Lower bounds from smaller clusters, for a biexciton with hole mass 2 and electron masses 2 and 1

Four point charges move in continuous three-dimensional space, with H = Σ pᵢ²/2mᵢ + Σᵢ<ⱼ qᵢqⱼ/rᵢⱼ and ħ = 1. Particles 1 to 4 have charges +1, +1, −1, −1 and masses 2, 2, 2, 1. E is the bottom of the spectrum, at zero total momentum, with identical particles symmetric in space. Labels such as 13 name groups of particles. Bound E by splitting H.

Bounds are rounded outwards (lower ones down, upper ones up). Gaps, and percentages of them, come from the printed numbers.

If H is split into pieces, E is at least the sum of their ground energies. An attraction −g/r with kinetic energy νk²/2, where the momentum k is conjugate to the separation, has the ground energy −g²/(2ν). An isolated pair has ν = 1/mᵢ + 1/mⱼ:
attracting pairs | g | ν | energy alone
13, 23 | 1 | 1 | −0.5
14, 24 | 1 | 1.5 | −1/3

Drop the repulsions (12, 34) and divide each particle's kinetic energy equally among its attractions. Rounded down, the pairs get ν₁₃ = ν₂₃ = 0.5; ν₁₄ = ν₂₄ = 0.75, so E ≥ −½[2 × 1/0.5 + 2 × 1/0.75] ≥ −3.3334. Better, particle 1 gives 0.75 to 13 and 0.25 to 14; 2 gives 0.75 to 23 and 0.25 to 24; 3 gives 0.5 to 13 and 0.5 to 23; 4 gives 0.5 to 14 and 0.5 to 24. Then ν₁₃ = ν₁₄ = ν₂₃ = ν₂₄ = 0.625, and E ≥ −½[4 × 1/0.625] = −3.2000.

At zero total momentum p₁ can be eliminated, and any combination Σcₙpₙ with cⱼ − cᵢ = 1 (and c₁ = 0) is conjugate to the separation of i and j. A semidefinite program picks
k₁₃ = 0.64p₂ + p₃ + 0.44p₄, ν₁₃ = 0.794
k₁₄ = 0.42p₂ + 0.29p₃ + p₄, ν₁₄ = 0.979
k₂₃ = −0.64p₂ + 0.36p₃ − 0.2p₄, ν₂₃ = 0.794
k₂₄ = −0.42p₂ − 0.13p₃ + 0.58p₄, ν₂₄ = 0.979
To three decimals, Σνk² is 0.996p₂² + 0.996p₃² + 1.494p₄² + 0.996p₂·p₃ + 0.996p₂·p₄ + 1.005p₃·p₄, and twice the kinetic energy is p₂² + p₃² + 1.5p₄² + p₂·p₃ + p₂·p₄ + p₃·p₄. Unrounded, the latter minus the former is positive semidefinite. So E ≥ −½[2 × 1/0.794 + 2 × 1/0.979] ≥ −2.2809.

A triple can also keep part of a repulsion. Each takes a positive part of the kinetic form, which fixes its three ν (rounded here, with their shares of the isolated values; the rest of each is spent in triples that lack that pair). Its energy is at least inf (hφ)/φ for its Hamiltonian h and any φ > 0 (Barta). Here log φ is a polynomial of 255 terms in compactified distances, and Bernstein expansions verify the infimum. With optimized shares:
134 (and likewise 234): potential −0.4/r₁₃ − 0.56/r₁₄ + 0.5/r₃₄, with ν₁₃ = 0.4138 (41%), ν₁₄ = 0.6988 (47%), ν₃₄ = 0.1110 (7.4%). Its pair 14 alone would have −0.2244, and the triple is above −0.22578.
123: potential −0.6/r₁₃ − 0.6/r₂₃ + 0.66/r₁₂, with ν₁₃ = 0.5701 (57%), ν₂₃ = 0.5701 (57%), ν₁₂ = 0.0977 (9.8%). Its pair 13 alone would have −0.3157, and the triple is above −0.32717.
124: potential −0.44/r₁₄ − 0.44/r₂₄ + 0.34/r₁₂, with ν₁₄ = 0.7158 (48%), ν₂₄ = 0.7158 (48%), ν₁₂ = 0.0304 (3.0%). Its pair 14 alone would have −0.1352, and the triple is above −0.18715.
So E ≥ −2 × 0.22578 − 0.32717 − 0.18715 ≥ −0.9659.

Alternatively, keep all six forces. At each distance R of its nuclei, a hydrogen molecule's electrons lie above the clamped curve W(R), which includes 1/R and is bounded below separately. Let −ε(s) be the resulting lower bound on the nuclear motion sk²/2 + W, so that ε(0) = 1.1746. Let 3 and 4 play the molecule's electrons, with an inverse mass of at least a = 0.5, and keep only the relative motion of 1 and 2, whose inverse masses, rounded down, add up to ν = 1. Scaling gives s = ν/a ≥ 2, and E ≥ −ε/a = −1.0118/0.5 ≥ −2.0236. Better, give a share θ of the whole potential to this molecule, with a = 0.5, and the rest to a second, of opposite charges, in which 1 and 2 play the electrons, with inverse mass b = 0.49. What is left lets the nuclei vibrate with s = (1 − 2b)/a ≥ 0.04 and (1.5 − 2a)/b ≥ 1. So E ≥ −1.1181θ²/a − 1.0118(1 − θ)²/b, whose maximum, near θ = 0.480, is at least −1.0736. The value ε = 1.0118 isn't set by the well, but is all that is proved about W beyond R = 170.

From above, 200 correlated Gaussians give E ≤ −0.8614, in ball arithmetic. Relative to that energy:
pieces | E ≥ | gap | seconds
pairs, equal shares | −3.3334 | 287% | –
pairs, tuned shares | −3.2000 | 271% | –
pairs, mixed momenta | −2.2809 | 165% | 0.02
triples | −0.9659 | 12% | 64
one hydrogen molecule | −2.0236 | 135% | –
two hydrogen molecules | −1.0736 | 25% | –
Thus −0.9659 ≤ E ≤ −0.8614, from the row for triples. Triples close 93% of the gap that pairs leave.

The rest is uncertified. The triples' own trial energies add up to −0.9610, so up to about 4.7% of their gap comes from bounding them, and the rest from the splitting. With the repulsions dropped, the best triples would give about −2.21. In the Gaussian state the repulsion is 0.380 (12) and 0.359 (34), or 52% of the pairs' gap of 1.4195. Each triple's mean in that state exceeds its bound. The last column is the loss, relative to |E|, of the best splitting without that triple and its copies.
triple | mean | excess, over all copies | loss without it
134 (×2) | −0.19722 | 0.05712 | 56%
123 | −0.30558 | 0.02159 | 30%
124 | −0.16143 | 0.02572 | 15%

The relaxations' optimal ⟨1/r⟩, beside the Gaussian state's:
pairs | coupling | pairs' optimum | triples' optimum | Gaussians
12 | +1 | dropped | 0.36 | 0.380
13, 23 | −1 | 1.26 | 0.74 | 0.712
14, 24 | −1 | 1.02 | 0.56 | 0.518
34 | +1 | dropped | 0.32 | 0.359